Slowest relaxation of a stirred mixture of 4 species

N particles react by
2A ⇌ A + C, k = 1 forward, 1 back
A + B ⇌ A + D, k = 6 forward, 2 back
A + D ⇌ 2B, k = 1 forward, 9 back
A + D ⇌ 2D, k = 2 forward, 2 back
B + C ⇌ B + D, k = 2 forward, 2 back
2C ⇌ C + D, k = 1 forward, 1 back
2C ⇌ 2D, k = 1 forward, 1 back
at rates k·nn′/N, or k·n(n − 1)/N for like reactants. Bound the master equation's least nonzero decay rate Δ, over all compositions, as N → ∞.

All bounds are rounded outwards (lower ones down, upper ones up). The percentage width comes from the printed bounds.

Write dp/dt = −Hp/N. Detailed balance holds at A:B:C:D = 3:1:3:3, so H is similar to a sum of positive terms hᵢⱼ, one for each pair of particles. Two particles: H = [[2,−1], [−2,1]] on AA,AC; H = [[6,−2,0,0,0,0], [−6,5,−18,0,0,−4], [0,−1,18,0,0,0], [0,0,0,4,−1,−2], [0,0,0,−2,1,0], [0,−2,0,−2,0,6]] on AB,AD,BB,CC,CD,DD; H = [[2,−2], [−2,2]] on BC,BD. So a pair term has norm at most 19.397.

Upper bounds. The fractions obey a′ = −a² + ac − 3ad + 9b² + 2d², b′ = −6ab + 4ad − 18b², c′ = a² − ac − 2bc + 2bd − 3c² + cd + 2d², d′ = 6ab − ad + 9b² + 2bc − 2bd + 3c² − cd − 4d². Near an equilibrium, linear observables are eigenfunctions up to an error of order 1/√N, so each nonzero eigenvalue x of the linearized dynamics is at least Δ. Its matrix is minus the Jacobian. For example, by composition A:B:C:D,
3:1:3:3 has [[12,−18,−3,−3], [−6,54,0,−12], [−3,0,20,−17], [−3,−36,−17,32]]/10, x(100x³ − 1180x² + 3873x − 3438) = 0, so Δ ≤ 1.4484.

Lower bounds. H² sums products of pair terms that coincide (≥ 0), share one particle (T) or are disjoint (R ≥ 0). If T + tR ≥ κH for n particles and some fixed t, averaging over the n-subsets of N particles gives T + tR(n − 3)/(N − 3) ≥ κH(N − 2)/(n − 2). For large N the left side is at most H², so Δ ≥ κ/(n − 2).

Lower bounds on Δ as n grows. Knabe's version uses only the n-particle gap ε and the pair term's norm, and the other columns are κ/(n − 2):
n | largest matrix | gap ε of H ≥ | Knabe (ε − 19.397)/(n − 2) | t = 0 | t = 1 | t = 100 | seconds
3 | 20 | 0.6404 | none | fails (≈ −4.5) | fails (≈ −4.5) | fails (≈ −4.5) | 0.02
4 | 35 | 1.9 | none | fails (≈ −2.4) | fails (≈ −2.0) | 0.315 | 0.03
5 | 56 | 3.494 | none | fails (≈ −1.5) | fails (≈ −0.91) | 1.391 | 0.03
7 | 120 | 7.071 | none | fails (≈ −0.68) | 0.111 | 1.430 | 0.07
10 | 286 | 11.95 | none | fails (≈ −0.14) | 0.770 | 1.4395 | 0.3

So 1.4395 ≤ Δ ≤ 1.4484, a width of 0.61% of the upper bound. A worst state (uncertified) at n = 10, t = 100 has mean composition 33:9:30:28%, against 30:10:30:30% for the best equilibrium above.